Weighted Anderson clusters for the spin-(2, ½, ½) Heisenberg twisted AB₂ chain

Each cell n ∈ ℤ has spins aₙ, bₙ and cₙ of lengths 2, ½ and ½ (ħ = 1), and

H = Σₙ [aₙ·bₙ + cₙ·aₙ₊₁ + 0.5 (aₙ·cₙ + bₙ·aₙ₊₁)].

Bound the ground-state energy per cell, e, by sharing each coupling among its copies in a finite cluster, equally and then optimally.

Gaps and percentage ranges come from the printed, rounded bounds, and the ranges are rounded outwards (lower ends down, upper ends up).

If the translates of K add up to H, then e is at least K's lowest level. All bounds are verified and rounded outwards. On the consecutive sites a₁, b₁, c₁, a₂ (written a₁…a₂), equal shares give

K = a₁·b₁ + c₁·a₂ + (1/2) (a₁·c₁ + b₁·a₂).

For total spin 3, with a₁ + b₁ and a₁ + b₁ + c₁ of lengths (3/2, 1), (3/2, 2), (5/2, 2) or (5/2, 3), the matrix is [[−3, 11√6/20, 3/5, 0], [11√6/20, −21/20, −√6/10, 3/5], [3/5, −√6/10, 3/10, 9√6/20], [0, 3/5, 9√6/20, 3/4]]. The lowest sectors of K begin at −(3 + √33)/4 ≈ −2.186 for total spin 0 (2 multiplets), −2.612 for 1 (4), −3.196 for 2 (4) and −3.836 for 3 (4). The lowest is a root of 8λ³ + 18λ² − 51λ − 9. So e ≥ −3.836.

On a₁…b₂, equal shares give

K = (1/2) (a₁·b₁ + a₂·b₂ + a₁·c₁ + b₁·a₂) + c₁·a₂.

The lowest sectors of K begin at −2.584 for total spin ½ (6 multiplets), −3.242 for 3/2 (8), −3.871 for 5/2 (8) and −2.749 for 7/2 (7). So e ≥ −3.871.

The lowest multiplet has ⟨a₁·b₁⟩ = −1.25 and ⟨a₂·b₂⟩ = −1.47. To first order, moving part of a positive coupling to a copy with a higher mean raises the level. Optimizing and rounding gives

K = 0.9 a₁·b₁ + 0.1 a₂·b₂ + c₁·a₂ + 0.5 a₁·c₁ + 0.5 b₁·a₂.

The lowest sectors of K begin at −2.572 for total spin ½, −3.176 for 3/2, −3.828002 for 5/2 and −3.605 for 7/2. So e ≥ −3.82801. This cluster's −3.828 in the table below uses the shares before rounding.

Matrix-product states of bond dimension χ give e ≤ −3.643 (χ = 2), −3.754 (χ = 4) and −3.759 (χ = 8 to 48). For 9 of the 17 clusters tried, picked by their results, the table has the lower bound with equal shares, that level's total spin, and the bound with optimized shares. A gap is the distance to −3.759 as a fraction of |e| ≈ 3.759.

cluster | spins | states | equal shares | total spin | gap | optimized | gap | time
a₁…a₂ | 4 | 100 | −3.836 | 3 | 2.0% | −3.836 | 2.0% | 0.01 s
a₁…b₂ | 5 | 200 | −3.871 | 5/2 | 3.0% | −3.828 | 1.8% | 0.04 s
c₁…b₃ | 6 | 400 | −3.930 | 2 | 4.5% | −3.823 | 1.7% | 0.04 s
a₁…a₃ | 7 | 2000 | −3.799 | 4 | 1.1% | −3.796 | 0.98% | 0.1 s
b₁…c₃ | 8 | 1600 | −4.065 | 1 | 8.1% | −3.823 | 1.7% | 0.05 s
a₁…b₃ | 8 | 4000 | −3.825 | 7/2 | 1.8% | −3.791 | 0.85% | 0.2 s
c₁…a₄ | 8 | 4000 | −3.825 | 7/2 | 1.8% | −3.791 | 0.85% | 0.2 s
c₁…b₄ | 9 | 8000 | −3.855 | 3 | 2.6% | −3.787 | 0.74% | 0.2 s
b₁…b₄ | 10 | 16000 | −3.898 | 5/2 | 3.7% | −3.787 | 0.74% | 0.7 s

So −3.787 ≤ e ≤ −3.759. The lower bound comes from the row c₁…b₄, whose shares are listed below. The cluster b₁…c₃, which cuts a₁·b₁, a₁·c₁ on the left and c₃·a₄, b₃·a₄ on the right, leaves an optimized gap of 0.064, which is 2.0 times the 0.032 of a₁…b₃, which cuts c₀·a₁, b₀·a₁ on the left and a₃·c₃, b₃·a₄ on the right. On a₁…b₃ optimizing gains 0.034. With the rest kept equal, reweighting aₙ·bₙ and cₙ·aₙ₊₁ alone recovers 99% of the unrounded gain; aₙ·cₙ and bₙ·aₙ₊₁ alone, 6% (separate gains need not add up).

On c₁…b₄, the rounded shares below, listed from left to right, prove e ≥ −3.787. At the optimum, some state of the lowest level gives all copies of a term one mean. The means are uncertified.

term | copies' means at equal shares | new shares | common mean at the optimum | trial state
aₙ·bₙ | −1.31, −1.28, −1.48 | 0.34, 0.61, 0.05 | −1.371 | −1.372
cₙ·aₙ₊₁ | −1.48, −1.28, −1.31 | 0.05, 0.61, 0.34 | −1.371 | −1.372
aₙ·cₙ | −1.16, −1.12 | 0.3, 0.2 | −1.044 | −1.015
bₙ·aₙ₊₁ | −1.12, −1.16 | 0.2, 0.3 | −1.044 | −1.015

The classical energy is −3, so fluctuations deepen it by 25.3 to 26.3%. Linear spin-wave theory gives −3.7225, above [−3.787, −3.759].

With coupling J on aₙ·cₙ and bₙ·aₙ₊₁, the cluster a₁…b₂ has these rounded best shares. The upper bounds use χ ≤ 16.

J | equal-share bound | shares of aₙ·bₙ | e ≥ | e ≤
0.25 | −3.355 | 0.75, 0.25 | −3.341 | −3.301
0.75 | −4.467 | 1, 0 | −4.394 | −4.301
1 | −5.106 | 1, 0 | −5 | −4.893
1.5 | −6.460 | 1, 0 | −6.302 | −6.170